Rabi model with a Kerr term: fifth level of a sector

A doublet (σz = ±1, σ₊ = σ₋† = |↑⟩⟨↓|) couples to an untruncated oscillator a. In units of a's quantum,
H = a†a + 2.5σz + 0.05a†²a² + 0.8(a + a†)(σ₊ + σ₋).
Enclose the fifth-lowest eigenvalue E among the states that H connects to |0,↓⟩ (no quanta).

Bounds are rounded outwards (lower ones down, upper ones up). Gaps come from the printed numbers.

aσ₊ annihilates |0,↓⟩, and a†σ₊ and a†σ₋ alternately generate |0,↓⟩, |1,↑⟩, |2,↓⟩, |3,↑⟩, |4,↓⟩, …. In this chain d(n) = ⟨n|H|n⟩ and β(n) = ⟨n−1|H|n⟩², counting sites from 0.
|2j,↓⟩: d(2j) = 2j − 2.5 + 0.05(2j)(2j−1) = 0.2j² + 1.9j − 2.5, β(2j) = 0.64(2j).
|2j+1,↑⟩: d(2j+1) = (2j+1) + 2.5 + 0.05(2j+1)(2j) = 0.2j² + 2.1j + 3.5, β(2j+1) = 0.64(2j+1).
Thus d = −2.5, 3.5, −0.4, 5.8, 2.1, 8.5, 5, 11.6, … and β = 0, 0.64, 1.28, 1.92, 2.56, 3.2, 3.84, 4.48, ….

For any weight q > 0, a link can lower the energy by at most qψ(n)² + (β/q)ψ(n−1)², by a completed square. So H ≥ diag R, with R(n) = d(n) − q(n) − β(n+1)/q(n+1) and q(0) = 0. For the tail, q(2j) = 0.4(2j) and q(2j+1) = 0.8(2j+1) give
R(2j) = 0.2j² + 1.9j − 2.5 − 0.4(2j) − 0.8 = 0.2j² + 1.1j − 3.3,
R(2j+1) = 0.2j² + 2.1j + 3.5 − 0.8(2j+1) − 1.6 = 0.2j² + 0.5j + 1.1.
Beyond site 9, R(n) ≥ R(10) = 7.2 ≥ x = 3.871, so there the pivots of H − x, eliminated inwards by p(n) = d(n) − x − β(n+1)/p(n+1), are at least q(n). From q(10) = 4, rounding down:
p(9): 11.229 − 6.4/4 → 9.629
p(8): 4.429 − 5.76/9.629 → 3.83
p(7): 7.729 − 5.12/3.83 → 6.392
p(6): 1.129 − 4.48/6.392 → 0.428
p(5): 4.629 − 3.84/0.428 → −4.343
p(4): −1.771 + 3.2/4.343 → −1.035
p(3): 1.929 + 2.56/1.035 → 4.402
p(2): −4.271 − 1.92/4.402 → −4.708
p(1): −0.371 + 1.28/4.708 → −0.1
p(0): −6.371 + 0.64/0.1 → 0.029
With four negative pivots, Sylvester's law of inertia allows at most four levels below x, so E ≥ 3.871.

Cutting the chain after site 9 can only raise each level (Ritz). At x = 3.873, rounding up:
p(9): 11.227 → 11.227
p(8): 4.427 − 5.76/11.227 → 3.914
p(7): 7.727 − 5.12/3.914 → 6.419
p(6): 1.127 − 4.48/6.419 → 0.43
p(5): 4.627 − 3.84/0.43 → −4.303
p(4): −1.773 + 3.2/4.303 → −1.029
p(3): 1.927 + 2.56/1.029 → 4.415
p(2): −4.273 − 1.92/4.415 → −4.707
p(1): −0.373 + 1.28/4.707 → −0.101
p(0): −6.373 + 0.64/0.101 → −0.036
Five are negative, so E < 3.873.

Likewise, with more digits and enough sites to converge, for levels 1 to 6:
level | uncoupled | lower | upper
1 | −2.5 | −2.6171 | −2.6170
2 | −0.4 | −0.9889 | −0.9888
3 | 2.1 | 1.1312 | 1.1313
4 | 3.5 | 3.6802 | 3.6803
5 | 5 | 3.8722 | 3.8723
6 | 5.8 | 6.5165 | 6.5166
Levels 4 and 5 stay at least 0.191 apart.

Levels 4 to 6 have the mean spacing D ≈ 1.42. Each row is a separate certificate, whose pivots keep more digits than the worked ones.
last site kept | lower (pivots) | upper (chain cut there) | gap/D | time
4 | 1.80 (tail) | 6.66 | 3.4 | 3 ms
5 | 1.80 (tail) | 6.53 | 3.3 | 3 ms
7 | 3.871 | 3.882 | 0.0077 | 4 ms
8 | 3.8718 | 3.8731 | 9.2e-4 | 4 ms
10 | 3.8722860 | 3.8722933 | 5.1e-6 | 4 ms
12 | 3.872289073 | 3.872289087 | 9.9e-9 | 4 ms
(tail): set by the least R further out.

The uncertified eigenvector's largest weights are 86.9% on |1,↑⟩, 5.0% on |2,↓⟩ and 4.2% on |6,↓⟩, with ⟨a†a⟩ ≈ 1.34 and ⟨σz⟩ ≈ 0.761.